Weighted Anderson clusters for the spin-(½, ½, 3/2, 3/2) Heisenberg chain of linked three-pointed stars

Each cell n ∈ ℤ has spins aₙ, bₙ, cₙ and dₙ of lengths ½, ½, 3/2 and 3/2 (ħ = 1), and

H = Σₙ [aₙ·bₙ + bₙ·cₙ + bₙ·dₙ + 0.25 dₙ·aₙ₊₁].

Bound the ground-state energy per cell, e, by sharing each coupling among its copies in a finite cluster, equally and then optimally.

Gaps and percentage ranges come from the printed, rounded bounds, and the ranges are rounded outwards (lower ends down, upper ends up).

If the translates of K add up to H, then e is at least K's lowest level. All bounds are verified and rounded outwards. On the consecutive sites d₁, a₂, b₂, c₂, d₂ (written d₁…d₂), equal shares give

K = a₂·b₂ + b₂·c₂ + b₂·d₂ + (1/4) d₁·a₂.

The lowest sectors of K begin at −2.52204 for total spin 3/2 (13 multiplets), −2.465 for 5/2 (12), −2.367 for 7/2 (8) and −2.070 for 9/2 (4). So e ≥ −2.523.

On a₁…b₂, equal shares give

K = (1/2) (a₁·b₁ + a₂·b₂) + b₁·c₁ + b₁·d₁ + (1/4) d₁·a₂.

The lowest sectors of K begin at −2.057 for total spin 1 (14 multiplets), −2.361 for 2 (15), −2.5853 for 3 (11) and −1.804 for 4 (5). So e ≥ −2.586.

The lowest multiplet has ⟨a₁·b₁⟩ = −0.25 and ⟨a₂·b₂⟩ = −0.59. To first order, moving part of a positive coupling to a copy with a higher mean raises the level. Optimizing and rounding gives

K = 0.9 a₁·b₁ + 0.1 a₂·b₂ + b₁·c₁ + b₁·d₁ + 0.25 d₁·a₂.

The lowest sectors of K begin at −2.034 for total spin 1, −2.471 for 2, −2.5151 for 3 and −2.014 for 4. So e ≥ −2.516. This cluster's −2.515 in the table below uses the shares before rounding.

Matrix-product states of bond dimension χ give e ≤ −2.471 (χ = 2), −2.480 (χ = 4), −2.486 (χ = 8) and −2.487 (χ = 16 to 48). For 9 of the 18 clusters tried, picked by their results, the table has the lower bound with equal shares, that level's total spin, and the bound with optimized shares. A gap is the distance to −2.487 as a fraction of |e| ≈ 2.487.

cluster | spins | states | equal shares | total spin | gap | optimized | gap | time
d₁…d₂ | 5 | 256 | −2.523 | 3/2 | 1.4% | −2.523 | 1.4% | 0.01 s
a₁…b₂ | 6 | 256 | −2.586 | 3 | 4.0% | −2.515 | 1.1% | 0.04 s
b₁…c₂ | 6 | 512 | −2.741 | 1 | 10% | −2.719 | 9.3% | 0.04 s
d₁…a₃ | 6 | 512 | −2.514 | 1 | 1.1% | −2.514 | 1.1% | 0.04 s
c₁…d₂ | 6 | 1024 | −2.523 | degenerate | 1.4% | −2.523 | 1.4% | 0.01 s
d₁…b₃ | 7 | 1024 | −2.649 | 3/2 | 6.5% | −2.508 | 0.84% | 0.07 s
c₁…b₃ | 8 | 4096 | −2.649 | degenerate | 6.5% | −2.508 | 0.84% | 0.2 s
d₁…d₃ | 9 | 16384 | −2.506 | 3/2 | 0.76% | −2.503 | 0.64% | 0.8 s
a₁…b₃ | 10 | 16384 | −2.573 | 0 | 3.5% | −2.505 | 0.72% | 1 s

So −2.503 ≤ e ≤ −2.487. The lower bound comes from the row d₁…d₃, whose shares are listed below. The cluster b₁…c₂, which cuts a₁·b₁ on the left and b₂·d₂ on the right, leaves an optimized gap of 0.232, which is 8.6 times the 0.027 of d₁…a₃, which cuts b₁·d₁ on the left and a₃·b₃ on the right. On d₁…b₃ optimizing gains 0.141. With the rest kept equal, reweighting aₙ·bₙ alone recovers 99.7% of the unrounded gain; dₙ·aₙ₊₁ alone, 45% (separate gains need not add up).

On d₁…d₃, the rounded shares below, listed from left to right, prove e ≥ −2.503. At the optimum, some state of the lowest level gives all copies of a term one mean. The means are uncertified.

term | copies' means at equal shares | new shares | common mean at the optimum | trial state
aₙ·bₙ | −0.28, −0.29 | 0.6, 0.4 | −0.291 | −0.288
bₙ·cₙ | −0.98, −0.97 | 0.67, 0.33 | −0.975 | −0.978
bₙ·dₙ | −0.96, −0.97 | 0.68, 0.32 | −0.962 | −0.957
dₙ·aₙ₊₁ | −1.15, −1.07 | 0.08, 0.17 | −1.098 | −1.060

The classical energy is −1.9375, so fluctuations deepen it by 28.3 to 29.2%. Linear spin-wave theory gives −2.4790, above [−2.503, −2.487].

With coupling J on dₙ·aₙ₊₁, the cluster a₁…b₂ has these rounded best shares. The upper bounds use χ ≤ 16.

J | equal-share bound | shares of aₙ·bₙ | e ≥ | e ≤
0.125 | −2.509 | 1, 0 | −2.382 | −2.360
0.375 | −2.696 | 0.75, 0.25 | −2.659 | −2.623
0.5 | −2.823 | 0.75, 0.25 | −2.803 | −2.764
0.75 | −3.104 | 0.6, 0.4 | −3.100 | −3.056